Rydberg blockade on a 47-site patch of the honeycomb lattice, at detuning Δ = 1

47 atoms sit on a triangular grid of spacing 1 (dots are empty):
   .   .   .   1   .   .   .   .
 .   .   2   3   .   4   5   .
   6   7   .   8   9   .  10  11
12   .  13  14   .  15  16   .
  17  18   .  19  20   .  21   .
22   .  23  24   .  25  26   .
  27  28   .  29  30   .  31   .
 .   .  32  33   .  34  35   .
  36  37   .  38  39   .  40   .
 .   .  41  42   .  43  44   .
   .   .   .  45  46   .   .   .
 .   .   .  47   .   .   .   .
A radius of 1.9 blockades 165 pairs. No such pair may be doubly excited. In units of half the Rabi frequency, H = −Σ σˣᵢ − Δk on the allowed configurations, where k counts excited atoms and Δ = 1. Bound the lowest energy E₀.

Bounds, including those on Hψ/ψ, ⟨k⟩ and the cliques' levels, are rounded outwards (lower ones down, upper ones up). Widths come from the printed bounds.

Keeping the blockade only inside the cliques {1,3}, {2,6,7,13}, {4,8,9,15}, {5,10,11,16}, {12,17,18,22}, {14,19,20}, {21,25,26,31}, {23,27,28}, {24,29,30,33}, {32,36,37,41}, {34,38,39,43}, {35,40,44}, {42,45,46,47} enlarges the space, which can only lower the energy. Each clique is then a superatom whose drive grows as √size, with lowest level −(1 + √(1 + 4×4))/2 > −2.562, −(1 + √(1 + 4×3))/2 > −2.303 and −(1 + √(1 + 4×2))/2 = −2, so E₀ ≥ −9×2.562 − 3×2.303 − 2 = −31.967. Keeping it inside the larger parts {1…23} and {24…47}, with 3057 and 3614 states, certified diagonalization gives E₀ ≥ −13.643 − 13.379 = −27.022.

Off-diagonal elements are ≤ 0, so E₀ ≥ min Hψ/ψ for any ψ > 0 (Barta). The N(k) configurations with k excitations leave at most F(k) atoms free to be excited. Take ψ = 0.68ᵏ. Then Hψ/ψ (last column) is lowest for an excited set that leaves the most free:
k | N | F | −k/0.68 − k − 0.68F ≥
0 | 1 | 47 | −31.96
1 | 47 | 43 | −31.72
2 | 916 | 39 | −31.47
3 | 9699 | 34 | −30.54
4 | 61,498 | 30 | −30.29
5 | 243,176 | 26 | −30.04
6 | 607,241 | 22 | −29.79
7 | 952,430 | 19 | −30.22
8 | 920,119 | 15 | −29.97
9 | 529,570 | 12 | −30.4
10 | 172,327 | 9 | −30.83
11 | 29,082 | 5 | −30.58
12 | 2192 | 2 | −31.01
13 | 57 | 0 | −32.12
So this ψ gives E₀ ≥ −32.12. From above, ψ = 0.65ᵏ weights the rows by N×0.4225ᵏ ≈ 1, 19.9, 164, 731, 1960, 3274, 3454, 2289, 934, 227, 31.2, 2.23, 0.0709, 0.000779. The unrounded weights give ⟨k⟩ ≥ 5.6048, so E₀ ≤ −(1 + 2/0.65)⟨k⟩ ≤ −22.85.

Now let ψ be any function of k. Barta gives E₀ ≥ −30.22 if every ratio r(k) = ψ(k+1)/ψ(k) has F(k)r(k) ≤ 30.22 − k − k/r(k−1). Rounding each down:
  r(0) = 30.22/47 → 0.6429
  r(1) = (30.22 − 1 − 1/0.6429)/43 → 0.6433
  r(2) = (30.22 − 2 − 2/0.6433)/39 → 0.6438
  r(3) = (30.22 − 3 − 3/0.6438)/34 → 0.6635
  r(4) = (30.22 − 4 − 4/0.6635)/30 → 0.673
  r(5) = (30.22 − 5 − 5/0.673)/26 → 0.6842
  r(6) = (30.22 − 6 − 6/0.6842)/22 → 0.7023
  r(7) = (30.22 − 7 − 7/0.7023)/19 → 0.6975
  r(8) = (30.22 − 8 − 8/0.6975)/15 → 0.7166
  r(9) = (30.22 − 9 − 9/0.7166)/12 → 0.7217
  r(10) = (30.22 − 10 − 10/0.7217)/9 → 0.707
  r(11) = (30.22 − 11 − 11/0.707)/5 → 0.7322
  r(12) = (30.22 − 12 − 12/0.7322)/2 → 0.9155
and finally 30.22 − 13 − 13/0.9155 ≈ 3.0 ≥ 0. This is a tridiagonal eigenproblem with squared off-diagonals (k+1)F(k) = 47, 86, 117, 136, 150, 156, 154, 152, 135, 120, 99, 60, 26. Rayleigh's upper bound replaces F(k) by its mean (k+1)N(k+1)/N(k), giving 47, 78.0, 95.3, 101, 98.9, 89.9, 76.9, 61.8, 46.6, 32.5, 20.4, 10.9, 4.39.

Barta's and Rayleigh's bounds, each optimized separately, with parameters counted after symmetry and widths relative to the 9.93 that driving provably gains below −13:
  ψ(k), from the two tridiagonal eigenvalues (13 parameters): [−30.22, −22.93], 73%
The larger parts do better from below, and narrow that to [−27.022, −22.93], 41%.

Elsewhere ψ(k) gives [−9.69, −8.69] at Δ = −4, [−23.25, −18.17] at Δ = 0, [−38.85, −29.85] at Δ = 2 and [−261.32, −260.22] at Δ = 20. For large Δ the ends approach −13Δ − 26/Δ and −13Δ − 4.39/Δ.